Casimir inequalities for the spin-(3/2, ½, ½, 3/2) Heisenberg orthogonal-dimer chain

Each cell n ∈ ℤ has spins aₙ, bₙ, cₙ and dₙ of lengths 3/2, ½, ½ and 3/2 (ħ = 1), and

H = Σₙ [4 (aₙ·bₙ + aₙ·cₙ + bₙ·dₙ + cₙ·dₙ) + 3 (bₙ·cₙ + dₙ·aₙ₊₁)].

Bound the ground-state energy per cell, e, in exact rationals by adding angular momenta.

Bounds and percentage ranges are rounded outwards (lower ends down, upper ends up), but a fraction's decimal after ≈ is rounded to the nearest. The gap and percentages come from the printed bounds.

Averaged over n, let x = ⟨aₙ·bₙ + aₙ·cₙ + bₙ·dₙ + cₙ·dₙ⟩/4, y = ⟨bₙ·cₙ⟩ and z = ⟨dₙ·aₙ₊₁⟩, so that e = 16x + 3y + 3z. A block here is two groups of spins, with one coupling inside each and one between them. The pairs in a group of total length A add up to [A(A + 1) − Σs(s + 1)]/2, and groups of lengths A ≥ B have a scalar product in [−B(A + 1), AB]. A block's lowest level, averaged over its images under the lattice's symmetries, is a linear inequality on the means, and a linear program combines these.

Single bonds give x ≥ −5/4, y ≥ −3/4 and z ≥ −15/4, so e ≥ −20 − 9/4 − 45/4 = −67/2 = −33.5.

Blocks of three spins:
- b₁·(a₁ + d₁) ≥ −½×(3 + 1), so x ≥ −1 (the last optimum had −5/4).
- With b₁ + c₁ of length 0 or 1, 2 a₁·(b₁ + c₁) + 5 b₁·c₁ is at least 0 − 15/4 = −15/4 or −5 + 5/4 = −15/4, so 4x + 5y ≥ −15/4 (was −35/4).
- d₁·(c₁ + a₂) ≥ −3/2×(2 + 1), so x + z ≥ −9/2 (was −5).
Then e = (53/5)x + (3/5)(4x + 5y) + 3(x + z) ≥ −53/5 − 9/4 − 27/2 = −527/20 = −26.35. An optimal point is x = −1, y = 1/20, z = −7/2.

Blocks of four spins:
- With b₁ + c₁ of length 0 or 1, (a₁ + d₁)·(b₁ + c₁) + 4 b₁·c₁ is at least 0 − 3 = −3 or −4 + 1 = −3, so x + y ≥ −3/4 (was −19/20).
- d₁·(b₁ + c₁ + a₂) ≥ −3/2×(5/2 + 1), so 2x + z ≥ −21/4 (was −11/2).
Then e = 7x + 3(x + y) + 3(2x + z) ≥ −7 − 9/4 − 63/4 = −25. An optimal point is x = −1, y = 1/4, z = −13/4. Such blocks of five or six gain nothing in x, y and z alone.

All two-group blocks of up to six among seven consecutive spins (ordered a₁, b₁, c₁, d₁, a₂, …), with 11 unknowns, stay at −25.

From above, take products of blocks in which two groups at full length are coupled to their least total spin. The projection theorem gives the moments, and a bond between blocks has their product. Periods of 1 and 2 cells were searched.
- Single spins, repeated every two cells: point a₁, d₁, b₂, c₂ up and b₁, c₁, a₂, d₂ down. Then x = −3/4, y = 1/4 and z = −9/4, so e ≤ −18.
- Pairs: nothing lower was found.
- Up to five spins, repeated every two cells: couple a₁ + d₁ (spin 3) with b₁ + c₁ (spin 1) to total spin 2, pointing up, so that, for example, ⟨a₁·b₁⟩ = −1, ⟨aᶻ₁⟩ = 4/3 and ⟨bᶻ₁⟩ = −1/3; likewise a₂ + d₂ with b₂ + c₂, pointing down. Then x = −1, y = 1/4 and z = −16/9, so e ≤ −247/12 ≈ −20.5833.

Numerically, weighted clusters of 9 spins certify e ≥ −23.953 (0.2 s for the best cluster tried), and a matrix-product state of bond dimension 32 certifies e ≤ −23.459 (1 s). The gap between the rational bounds −25 and −247/12 is 4.42, about 19% of |e| ≈ 23.459. By the numerical bounds, the rational lower bound's own error is 23 to 35% of that gap.

The matrix-product state has x = −0.9473, y = 0.2500 and z = −3.0172 (uncertified). Its excess over −25, which includes its own error, is the sum of each inequality's slack times its multiplier:

inequality | slack | multiplier | product
x ≥ −1 | 0.0527 | 7 | 0.3689
x + y ≥ −3/4 | 0.0527 | 3 | 0.1581
2x + z ≥ −21/4 | 0.3382 | 3 | 1.0146

These products, from the rounded means, add up to 1.5416.

With coupling J on the y and z bonds, e = 16x + Jy + Jz. The inequalities above give:

J | optimal x, y, z | e ≥
0 to 16/3 | −1, 1/4, −13/4 | −16 − 3J
16/3 to 16 | −3/4, 0, −15/4 | −12 − (15/4)J